Exactly solvable pieces for the SU(6) Heisenberg model on the triangular lattice

SU(6) spins, each with six colours, sit on the infinite triangular lattice. Its 2D cell has one site (A), and A(1,0) is A shifted by (1,0) cells. Each cell's three bonds are equivalent, with J = 1: A–A(1,0), A–A(0,1), A–A(1,−1).
H = Σ J Pᵢⱼ counts each bond once, and Pᵢⱼ swaps two sites' colours. Bound the ground-state energy per site, e.

Let p be the mean of ⟨P⟩ over the bonds. There are 3 bonds per site, so e = 3p. An operator inequality on a small piece, averaged over its symmetry copies, constrains p in any state. Minimizing e under such constraints gives a lower bound. A piece's sites are numbered as listed. The sum C of all swaps within a set equals Σ (column − row) over the boxes of its Young diagram, which has at most six rows, and subsets' diagrams combine by the Littlewood–Richardson rule. Diagrams are given by row lengths, in the order of the C terms.

Single bonds allow −1 ≤ p ≤ 1, so e ≥ −3, with the optimum p = −1.

Stars.
(a) On the six-arm star {A, A(1,0), A(−1,0), A(0,1), A(0,−1), A(1,−1), A(−1,1)}, P₁₂+P₁₃+P₁₄+P₁₅+P₁₆+P₁₇ = C(1…7) − C(2…7) has minimum −5, at [2,1⁵] [2,1⁴] (C = −14, −9), and next −4, for example at [2,2,1³] [2,2,1,1] (C = −9, −5). Its six bonds give 6p ≥ −5, which the last optimum's −6 violates.
By (a), e = (1/2)(6p) ≥ −5/2, now at p = −5/6.

Simplices gain nothing, as p = −5/6 still satisfies the one inequality kept for these pieces: 3p ≥ −3, from equal weights on the triangle {A, A(1,0), A(0,1)}.

Complete multipartite pieces gain nothing, as p = −5/6 still satisfies the one inequality kept for these pieces: 4p ≥ −4, from equal weights on the square {A, A(1,0), A(0,1), A(1,−1)} (opposite corners first).

Pieces with weighted inner bonds gain nothing, as p = −5/6 still satisfies both inequalities kept for these pieces: −3p ≥ −3, from weights 1 (2–3) and −2 (1–2, 1–3) on the triangle {A, A(1,0), A(0,1)}; and 3p ≥ −3, from weights 2 (1–2, 1–3) and −1 (2–3) on the triangle {A, A(1,0), A(0,1)}.

Trial states give upper bounds.
A group of n sites, antisymmetrized in n colours, has P = −1 inside. Between groups of n and m sites with s colours in common, ⟨P⟩ = s/(nm).
Colour {A, A(1,0), A(2,0), A(1,−1), A(2,−1)} with 1,2,3,4,5 and {A(0,1), A(1,1), A(−1,1), A(0,2), A(−1,2)} with 1,2,3,4,6, and repeat by (4,−2) and (1,2). Then p = (14 × (−1) + 14 × 4/25 + 2 × 1/5)/30 = −142/375, so e ≤ −142/125 = −1.136.
Colour {A, A(1,0), A(−1,0), A(0,−1), A(1,−1), A(−1,−1)} with 1,2,3,4,5,6, and repeat by (2,−2) and (1,2). Then p = (9 × (−1) + 9 × 1/6)/18 = −5/12, so e ≤ −5/4 = −1.25.
Random colours have e = 1/2, and the second state gains 7/4 on that.

Each row keeps the pieces above it, except in the last column. Gaps run from the exact fractions above to the −5/4 of the second state, relative to that gain.
pieces added | inequalities kept for these pieces (the strongest for each left side) | e ≥ | gap | e ≥ from these and single bonds
single bonds | 2 | −3.0000 | 100% | −3.0000
stars | 1 | −2.5000 | 71% | −2.5000
simplices | 1 | −2.5000 | 71% | −3.0000
complete multipartite pieces | 1 | −2.5000 | 71% | −3.0000
pieces with weighted inner bonds | 2 | −2.5000 | 71% | −3.0000

So −2.5000 ≤ e ≤ −1.2500.

With unweighted pieces alone, the bound depends on the number of colours as follows:
colours | inequalities that decide | e ≥
3 | 6p ≥ −2 (six-arm star) | −1
4 | 6p ≥ −3 (six-arm star) | −3/2
5 | 6p ≥ −4 (six-arm star) | −2
6 | 6p ≥ −5 (six-arm star) | −5/2
8 | p ≥ −1 (bond) | −3